The one-dimensional exponential model of [Li–H–H]⁺

Four electrons on a continuous line repel by w(r) = exp(−r/2), in atomic units. Fixed nuclei of charges 3, 1 and 1 at x = −3.5, 0.5 and 3.5 attract each with v(x) = −3 exp(−|x + 3.5|/2) − exp(−|x − 0.5|/2) − exp(−|x − 3.5|/2). E is the lowest singlet, and E′ the lowest triplet. Nuclear repulsion is not included.

Bounds, including those on v and orbital energies, are rounded outwards (lower ones down, upper ones up). Gaps come from the printed numbers.

Cutting the line at ±14 with Neumann conditions can only lower E, and v ≥ −0.017 outside. With one, two, three or four electrons out there, their repulsion dropped and the rest bounded as below, the energy is at least −4.822 − 0.017 = −4.839, −3.826 − 2 × 0.017 = −3.860, −2.252 − 3 × 0.017 = −2.303 or −4 × 0.017 = −0.068. So a lower bound for |x| < 14 holds on the whole line, up to −4.839.

At the nuclei, v(−3.5) = −3 − exp(−2) − exp(−3.5) = −3.166, v(0.5) = −3 exp(−2) − 1 − exp(−1.5) = −1.629 and v(3.5) = −3 exp(−3.5) − exp(−1.5) − 1 = −1.314. Inside the cuts, orbitals 1 to 5 have energies of at least −2.252, −1.401, −1.168, −0.917, −0.692. Dropping w gives E ≥ −2 × 2.252 − 2 × 1.401 = −7.306.

A preliminary trial state gives E ≤ −5.4. Bazley's inequality w ≥ P[P(w + c)⁻¹P]⁻¹P − c holds for any projection P and shift c > 0. If P keeps the orbital products with energy under the cutoff −5.4 + 6c, all others stay at or above −5.4, and a finite matrix gives the bound. Projected singly, the pairs in the orbitals (1,1,2,2), even or odd under exchange, would trade means for harmonic means:
pair | number | ⟨w⟩ | 1/⟨1/(w + 0.02)⟩ − 0.02
(1,1) even | 1 | 0.700 | 0.635
(1,2) odd | 3 | 0.388 − 0.054 ≈ 0.334 | 0.236
(1,2) even | 1 | 0.388 + 0.054 ≈ 0.442 | 0.273
(2,2) even | 1 | 0.453 | 0.260
First order is about −7.306 + 0.700 + 3 × 0.334 + 0.442 + 0.453 ≈ −4.709. The cutoff −5.28 keeps 49 singlets and gives −5.454. The best trial state's main configurations in the first eight orbitals have these uncertified weights.
orbitals | energy | in that matrix's lowest state | in the best trial state
(1,1,2,3) | −2 × 2.252 − 1.401 − 1.168 = −7.073 | 0.3031 | 0.3057
(1,1,2,4) | −2 × 2.252 − 1.401 − 0.917 = −6.822 | 0.3076 | 0.2957
(1,1,2,2) | −2 × 2.252 − 2 × 1.401 = −7.306 | 0.1022 | 0.1059
(1,1,3,3) | −2 × 2.252 − 2 × 1.168 = −6.840 | 0.0885 | 0.0904
(1,1,3,4) | −2 × 2.252 − 1.168 − 0.917 = −6.589 | 0.0827 | 0.0843
(1,1,2,5) | −2 × 2.252 − 1.401 − 0.692 = −6.597 | 0.0457 | 0.0418
(1,1,3,5) | −2 × 2.252 − 1.168 − 0.692 = −6.364 | 0.0124 | 0.0124
all others | – | 0.0578 | 0.0638

Rayleigh–Ritz with walls at ±14 gives upper bounds, and gaps are relative to w's effect, 1.90.
c | cutoff | Neumann states | lower | upper | gap | time
0.02 | −5.28 | 49 | −5.454 | −5.396 | 3.1% | 0.11 s
0.15 | −4.5 | 150 | −5.424 | −5.403 | 1.1% | 0.21 s
0.3 | −3.6 | 427 | −5.4145 | −5.4057 | 0.46% | 0.46 s
0.5 | −2.4 | 1385 | −5.4108 | −5.4066 | 0.22% | 2.8 s
So −5.4108 ≤ E ≤ −5.4066. Removing electrons in turn (the least spin is lowest, by Lieb–Mattis) leaves [Li–H–H]²⁺ in [−4.8200, −4.8169], costing 0.5866 to 0.5939, then [Li–H–H]³⁺ in [−3.82526, −3.82515], costing 0.99164 to 0.99485, then [Li–H–H]⁴⁺ in [−2.25186, −2.25185], costing 1.57329 to 1.57341.

The same method encloses the other state.
state | bound without w (inside the cuts) | main orbitals and weight | lower | upper | minus E
lowest triplet | −7.073 | (1,1,2,4), 45% | −5.3515 | −5.3426 | [0.0551, 0.0682]

Moving the three nuclei gives:
spacings | nuclear repulsion | that plus E | E′ − E (≥ 0 by Lieb–Mattis)
3, 2 | w(2) + 3w(3) + 3w(5) = 1.2835 | [−4.7361, −4.7274] | [0.1763, 0.1936]
3.5, 2.5 | w(2.5) + 3w(3.5) + 3w(6) = 0.9572 | [−4.7200, −4.7111] | [0.1026, 0.1203]
4, 3 | w(3) + 3w(4) + 3w(7) = 0.71973 | [−4.6911, −4.6868] | [0.0551, 0.0682]
4.5, 3.5 | w(3.5) + 3w(4.5) + 3w(8) = 0.5449 | [−4.6718, −4.6625] | [0.0244, 0.0430]
5.5, 4.5 | w(4.5) + 3w(5.5) + 3w(10) = 0.3174 | [−4.6425, −4.6325] | [0, 0.0198]
The total rises at each step outwards.